Freezing one spin at a time: a lower bound for a ring of 14 sites in the Hubbard model

The 14 sites have one orbital each, and the 14 bonds are 1–2–…–14 and 1–14. The Hamiltonian is H = −t Σ hᵢⱼ + U Σ nᵢ↑nᵢ↓, where hᵢⱼ = Σσ (c†ᵢσ cⱼσ + h.c.) hops along a bond. Here t = 1 and U = 3, so energies are in units of t.

We bound E₀, the lowest energy of this finite lattice model with 12 electrons, from below using only 14×14 matrices.

Bounds are rounded outwards (lower ones down, upper ones up), unless marked “about”. Percentages come from the printed numbers.

The one-electron levels are ±2, ±1.802 (twice), ±1.247 (twice) and ±0.445 (twice), so 12 free electrons leave an open shell, with two in the two orbitals at −0.445. Minimizing the one-body part and the interaction separately gives about −17.09. From above, the best determinant found, which breaks spin symmetry with |n↑ − n↓| up to 0.56, gives −9.891 and a matrix-product state of bond dimension 200 gives E₀ ≤ −11.396, a correlation energy of 1.505.

Every multiplet has a state with six electrons of each spin. Write H = H↑ + H↓, where H↑ has the up spins' one-body terms and half of the interaction. The down electrons don't move in H↑ (a Falicov–Kimball model), so its minimum is found by freezing them on six sites, raising those by 1.5, and filling the lowest six levels. H↓ has the same minimum. There are 3,003 patterns, in 126 symmetry classes, and all were bounded in interval arithmetic in <0.01 s. These are the lowest eight and the highest two. A bond is cut if just one of its ends holds a frozen electron.

frozen on | equivalent patterns | bonds cut | moving electrons there | energy ≥
{1, 3, 5, 8, 10, 12} | 7 | 12 | 1.19 | −6.0290
{1, 3, 5, 6, 8, 10} | 14 | 10 | 1.17 | −6.0201
{1, 3, 5, 7, 10, 12} | 14 | 12 | 1.18 | −6.0161
{1, 3, 4, 6, 8, 11} | 28 | 10 | 1.16 | −6.0107
{1, 3, 4, 6, 8, 10} | 28 | 10 | 1.17 | −6.0066
{1, 2, 4, 6, 9, 11} | 28 | 10 | 1.16 | −6.0058
{1, 3, 4, 6, 9, 11} | 28 | 10 | 1.14 | −6.0029
{1, 3, 5, 6, 8, 11} | 28 | 10 | 1.15 | −5.9986
{1, 2, 3, 4, 5, 6} | 14 | 2 | 1.45 | −5.4894
{1, 2, 3, 4, 5, 10} | 14 | 4 | 1.55 | −5.4857

With {1, 3, 5, 8, 10, 12} frozen, the filled levels are −1.531, −1.444, −1.191, −0.907, −0.649 and −0.308, and the next is 0.372. No pattern cuts more than its 12 bonds. Before rounding, the filled levels add up to the table's first energy, so E₀ ≥ 2×(−6.0290) = −12.0580. That closes 88% of the distance from −17.09 to the upper bound and leaves 44% of the correlation energy. A term Σ wᵢ(nᵢ↑ − nᵢ↓) can be moved from one half to the other, but all sites are equivalent and the bound is concave in w, so that gains nothing. For other U and electron numbers N the same steps give:

U | N | a lowest pattern at w = 0 | bonds cut | E₀ ≥ | E₀ ≤ (determinant)
−4 | 12 | {1, 3, 5, 8, 10, 12} | 12 | −32.669 | −29.810
0.5 | 12 | {1, 3, 5, 8, 10, 12} | 12 | −16.015 | −15.835
2 | 12 | {1, 3, 5, 8, 10, 12} | 12 | −13.390 | −12.109
4 | 12 | {1, 3, 4, 6, 7, 9} | 8 | −11.026 | −8.214
8 | 12 | {1, 2, 4, 5, 7, 11} | 8 | −8.830 | −5.356
16 | 12 | {1, 2, 4, 5, 7, 8} | 6 | −7.459 | −4.269
3 | 6 | {1, 2, 3} | 2 | −10.420 | −9.329
3 | 8 | {1, 2, 5, 6} | 4 | −12.127 | −10.586
3 | 10 | {1, 3, 6, 9, 12} | 10 | −12.677 | −10.866
3 | 14 | {1, 3, 5, 7, 9, 11, 13} | 14 | −10.889 | −8.332
3 | 16 | {1, 2, 4, 6, 8, 9, 11, 13} | 12 | −6.058 | −3.891
3 | 18 | {1, 2, 4, 5, 7, 8, 10, 11, 13} | 10 | −0.677 | 1.134